A sum of squares for six Majorana fermions with five couplings

The γᵢ are Hermitian, with γᵢγⱼ + γⱼγᵢ = 2δᵢⱼ, and act on 8 states, of both fermion parities. A string is a Hermitian product such as iγ₁γ₂, and squares to 1. Enclose the lowest eigenvalue E₀ of
  (a) H = 3iγ₁γ₄ + 4γ₁γ₂γ₃γ₅ + γ₁γ₃γ₄γ₆ + 2γ₁γ₄γ₅γ₆ − 3γ₂γ₄γ₅γ₆
  (b) H = 4iγ₁γ₄ + 4γ₁γ₂γ₃γ₅ + 3γ₁γ₃γ₄γ₆ − γ₁γ₄γ₅γ₆ + γ₂γ₄γ₅γ₆

Bounds are rounded outwards (lower ones down, upper ones up). Unless stated otherwise, percentages come from the rounded numbers as printed.

(a) Giving each term its own lowest eigenvalue, E₀ ≥ −13. The aim is to write the energy as a constant plus squares A†A, whose means cannot be negative. Take
  A₁ = 10 + 9γ₁γ₄γ₅γ₆ − 6γ₂γ₄γ₅γ₆ + iγ₃γ₆
    A₁² = 218 + 180γ₁γ₄γ₅γ₆ − 120γ₂γ₄γ₅γ₆ + 20iγ₃γ₆
  A₂ = 8 + 9γ₁γ₂γ₃γ₅ − 2γ₂γ₄γ₅γ₆ − 2iγ₃γ₆ + 6iγ₂γ₃γ₄γ₅
    A₂†A₂ = 189 + 144γ₁γ₂γ₃γ₅ − 56γ₂γ₄γ₅γ₆ − 8iγ₃γ₆ + 36γ₁γ₃γ₄γ₆ + 108iγ₁γ₄
Let W = 2A₁² + 5A₂†A₂, and compare it with the energy term by term:
operator | coefficient in W | in 180H
iγ₁γ₄ | 5·108 = 540 | 540
γ₁γ₂γ₃γ₅ | 5·144 = 720 | 720
γ₁γ₃γ₄γ₆ | 5·36 = 180 | 180
γ₁γ₄γ₅γ₆ | 2·180 = 360 | 360
γ₂γ₄γ₅γ₆ | 2·(−120) + 5·(−56) = −520 | −540
iγ₃γ₆ | 2·20 + 5·(−8) = 0 | 0
1 | 2·218 + 5·189 = 1381 | 0
So 180H = W − 1381 − 20γ₂γ₄γ₅γ₆. As ⟨W⟩ ≥ 0 and no string's mean exceeds 1 in size, E₀ ≥ (−1381 − 20)/180 = −467/60 ≥ −7.7834.

For an upper bound, start from the uniform mixture with iγ₁γ₄ = iγ₅γ₆ = −1. With c = cos θ and s = sin θ, U = exp(iθG/2) has U†PU = cP + i·sPG if P anticommutes with G. Apply U in turn for
  G = γ₂γ₃γ₄γ₅, c₁ = 3/5, s₁ = 4/5
  G = iγ₁γ₂, c₂ = 15/17, s₂ = −8/17
Only products of the fixed strings have nonzero means in the starting state, so ⟨iγ₁γ₄⟩ = −c₁c₂ = −9/17, ⟨γ₁γ₂γ₃γ₅⟩ = −s₁ = −4/5, ⟨γ₁γ₃γ₄γ₆⟩ = −s₁s₂ = 32/85, ⟨γ₁γ₄γ₅γ₆⟩ = −c₂ = −15/17, ⟨γ₂γ₄γ₅γ₆⟩ = −s₂ = 8/17. This gives ⟨H⟩ = 3·(−9/17) + 4·(−4/5) + 32/85 + 2·(−15/17) − 3·(8/17) = −129/17 ≤ −7.5882.

Hence −7.7834 ≤ E₀ ≤ −7.5882, a gap of 2.6% of the trial energy's depth below the spectrum's mean (at 0). Numerically (uncertified) E₀ ≈ −7.6449, so the lower bound has 71% of the slack. Of the unrounded lower bound's slack in the ground state, in shares rounded to add up, the squares in turn hold 10%, 56%, and the leftover terms 34%.

(b) Term by term, E₀ ≥ −13. Take
  A₁ = 4 + 6γ₁γ₂γ₃γ₅ − γ₁γ₃γ₄γ₆ + 4iγ₂γ₃γ₄γ₅
    A₁†A₁ = 69 + 48γ₁γ₂γ₃γ₅ − 8γ₁γ₃γ₄γ₆ + 12γ₂γ₄γ₅γ₆ + 48iγ₁γ₄
  A₂ = 11γ₃ + 3γ₅ − 12γ₁γ₄γ₆
    A₂†A₂ = 274 + 264γ₁γ₃γ₄γ₆ − 72γ₁γ₄γ₅γ₆
Let W = 6A₁†A₁ + A₂†A₂:
operator | in W | in 72H
iγ₁γ₄ | 6·48 = 288 | 288
γ₁γ₂γ₃γ₅ | 6·48 = 288 | 288
γ₁γ₃γ₄γ₆ | 6·(−8) + 264 = 216 | 216
γ₁γ₄γ₅γ₆ | −72 | −72
γ₂γ₄γ₅γ₆ | 6·12 = 72 | 72
1 | 6·69 + 274 = 688 | 0
So 72H = W − 688. As ⟨W⟩ ≥ 0, E₀ ≥ −86/9 ≥ −9.5556.

For an upper bound, start from the uniform mixture with iγ₁γ₄ = −1, iγ₃γ₆ = 1. Apply U in turn for
  G = γ₁γ₂γ₅γ₆, c₁ = 3/5, s₁ = 4/5
  G = iγ₃γ₅, c₂ = 24/25, s₂ = 7/25
Then ⟨iγ₁γ₄⟩ = −c₁ = −3/5, ⟨γ₁γ₂γ₃γ₅⟩ = −s₁ = −4/5, ⟨γ₁γ₃γ₄γ₆⟩ = −c₂ = −24/25, ⟨γ₁γ₄γ₅γ₆⟩ = s₂ = 7/25, ⟨γ₂γ₄γ₅γ₆⟩ = −s₁c₂ = −96/125. This gives ⟨H⟩ = 4·(−3/5) + 4·(−4/5) + 3·(−24/25) − 7/25 − 96/125 = −9.528.

Hence −9.5556 ≤ E₀ ≤ −9.528, a gap of 0.29% of the trial energy's depth below the spectrum's mean (at 0). Numerically E₀ ≈ −9.5347, so the lower bound has 76% of the slack. The squares hold 73%, 27%.